Five protons in the 0g9/2 shell with pairing and a quadrupole force: bounds on the lowest I = 7/2 level

Five protons occupy one j = 9/2 orbit, a finite basis of 10 states, as in the simplest model of ⁹⁵Rh on a ⁹⁰Zr core. In MeV,
H = −2 n₀ − 0.65 n₂ − 0.02 n₄ + 0.48 n₆ + 0.18 n₈,
where n_J counts the pairs of angular momentum J = 0, 2, …, 8. The pair energies are those of a quadrupole–quadrupole attraction, rounded, with a further 1 MeV of attraction for J = 0. Bound E, the lowest of the two levels with total spin I = 7/2.

Bounds are rounded outwards (lower ones down, upper ones up), and the certificate's collected terms down. Gaps and percentages come from the printed numbers.

⟨H⟩ depends only on the mean n_J ≥ 0, so minimizing it under any conditions that every state obeys bounds E from below. There are 5·4/2 = 10 pairs, so E ≥ 10·(−2) = −20. Written as a sum over pairs, I² fixes X = 6 n₂ + 20 n₄ + 42 n₆ + 72 n₈ at I(I + 1) + 5·3·j(j + 1) = 63/4 + 1485/4 = 387. These sum rules give −8.29, at n₀ = 37/8 and n₈ = 43/8.

The square of the rank-k multipole operator (k = 2, …, 9) can't be negative. Recoupled into pairs, it is G_k = 5 + 2 Σ R_k(J) n_J ≥ 0, with R_k(J) = −10{9/2 9/2 J; 9/2 9/2 k} (a 6j symbol). With v particles unpaired (the seniority), the quasi-spin Casimir gives n₀ = (5 − v)(7 − v)/20. The levels divide into 1 with v = 3 and 1 with v = 5, so n₀ ≤ 2/5.

Of these 9 inequalities the minimum violates five. Each step imposes the violated one that raises the bound most. Only the closest runners-up are named, and bounds come from the unrounded minima.
1. Imposing n₀ ≤ 2/5 gives E ≥ −2.90, at n₀ = 2/5, n₂ ≈ 4.61 and n₈ ≈ 4.99. In its place, G₃ (which was −9.5) would give −3.11, G₉ (which was −4.3) would give −3.39 and G₅ (which was −6.8) would give −5.04.
2. G₃ = 5 − (858 n₀ + 299 n₂ − 347 n₄ − 160 n₆ + 420 n₈)/429 is −3.90 there. Imposing G₃ ≥ 0 gives E ≥ −1.77, at n₀ = 2/5, n₂ ≈ 2.647, n₄ ≈ 2.490 and n₈ ≈ 4.463. In its place, G₉ (which was −0.83) would give −2.28.
3. G₄ = 5 + (2574 n₀ + 39 n₂ − 1051 n₄ + 984 n₆ − 1116 n₈)/1287 is −0.023 there. Imposing G₄ ≥ 0 gives E ≥ −1.77, at n₀ = 2/5, n₂ = 204/77, n₄ ≈ 2.48, n₆ ≈ 0.0132 and n₈ ≈ 4.46.
Now all 9 hold. For a certificate, subtract the conditions with rounded multipliers, collect terms, and give all 10 pairs the lowest coefficient:
H ≥ H − 1.136 (2/5 − n₀) − 0.3678 G₃ − 0.1856 G₄ − 0.01667 (X − 387)
≥ 3.2298 − 0.4996 n₀ − 0.4993 n₂ − 0.4994 n₄ − 0.4993 n₆ − 0.4993 n₈
≥ 3.2298 − 10·0.4996 ≥ −1.77.
Leaving out one group at a time, the linear program falls to −2.90 without the odd-rank G_k, to −2.89 without seniority and by just 0.004 (before rounding) without the even-rank G_k.

Trial states in this sector bound E from above. The best I = 7/2 vector in 16 determinants (10 ms), with n_J ≈ 0.40, 2.35, 1.66, 2.10, 3.50, gives E ≤ −0.72. (The state of seniority 3 does as well, to two decimals.) (A state of greatest G₂ does as well, to two decimals.) The best vector's excess of 1.05 MeV over −1.77 comes from the certificate's terms (multiplier times value in the unrounded state), led by 0.1856·3.09 for G₄ (55%) and 0.3678·1.27 for G₃ (44%). The other 1% is rounding and smaller terms.

For O of the form a†a†a† (T1) or a†a†a (T2), the three-body terms of O†O + OO† ≥ 0 cancel, which leaves 22 matrix conditions on the n_J, of size ≤ 5. Step 3 violates eleven, above all T2 at rank 3/2. That one implies 113 n₀ + 19 n₂ + 14 n₄ + 233 n₆ − 123 n₈ ≥ 0, where step 3 has −415, and this cut alone gives −1.28. With all 22, a minimum (uncertified) has n_J ≈ 0.40, 2.43, 1.67, 1.90, 3.60.
conditions | E ≥ | gap | time
sum rules | −8.29 | 479% | <1 ms
linear program | −1.77 | 66% | <1 ms
+ T1 | −0.88 | 10% | 20 ms
+ T2 | −0.86 | 8.9% | 40 ms
Gaps to the upper bound are shares of the 1.58 MeV of binding below 0.86, the mean energy of all states. So −0.86 ≤ E ≤ −0.72 MeV, with the lower bound from the T2 row, whose own certificate isn't printed.

Nearby spins have these numbers of levels, two lower bounds and upper bound.
I | levels | linear program | + T1, T2 | E ≤
1/2 | 1 | −1.56 | −0.25 | 0.75
3/2 | 1 | −1.94 | −0.89 | 1.21
5/2 | 2 | −1.87 | −0.92 | −0.30
7/2 | 2 | −1.77 | −0.86 | −0.72
9/2 | 3 | −2.36 | −1.62 | −1.31
11/2 | 2 | −1.43 | −0.63 | 0.37
13/2 | 2 | −1.22 | −0.42 | −0.22
15/2 | 2 | −0.97 | −0.17 | 0.53
The ground state lies at or below −1.31. Run on all 12 possible spins, listed or not, the linear program leaves I ≤ 11/2 for it, the least bound among the rest being −1.22 at I = 13/2. Adding T1 and T2 proves that I = 9/2, the least bound among the rest being −0.92 at I = 5/2.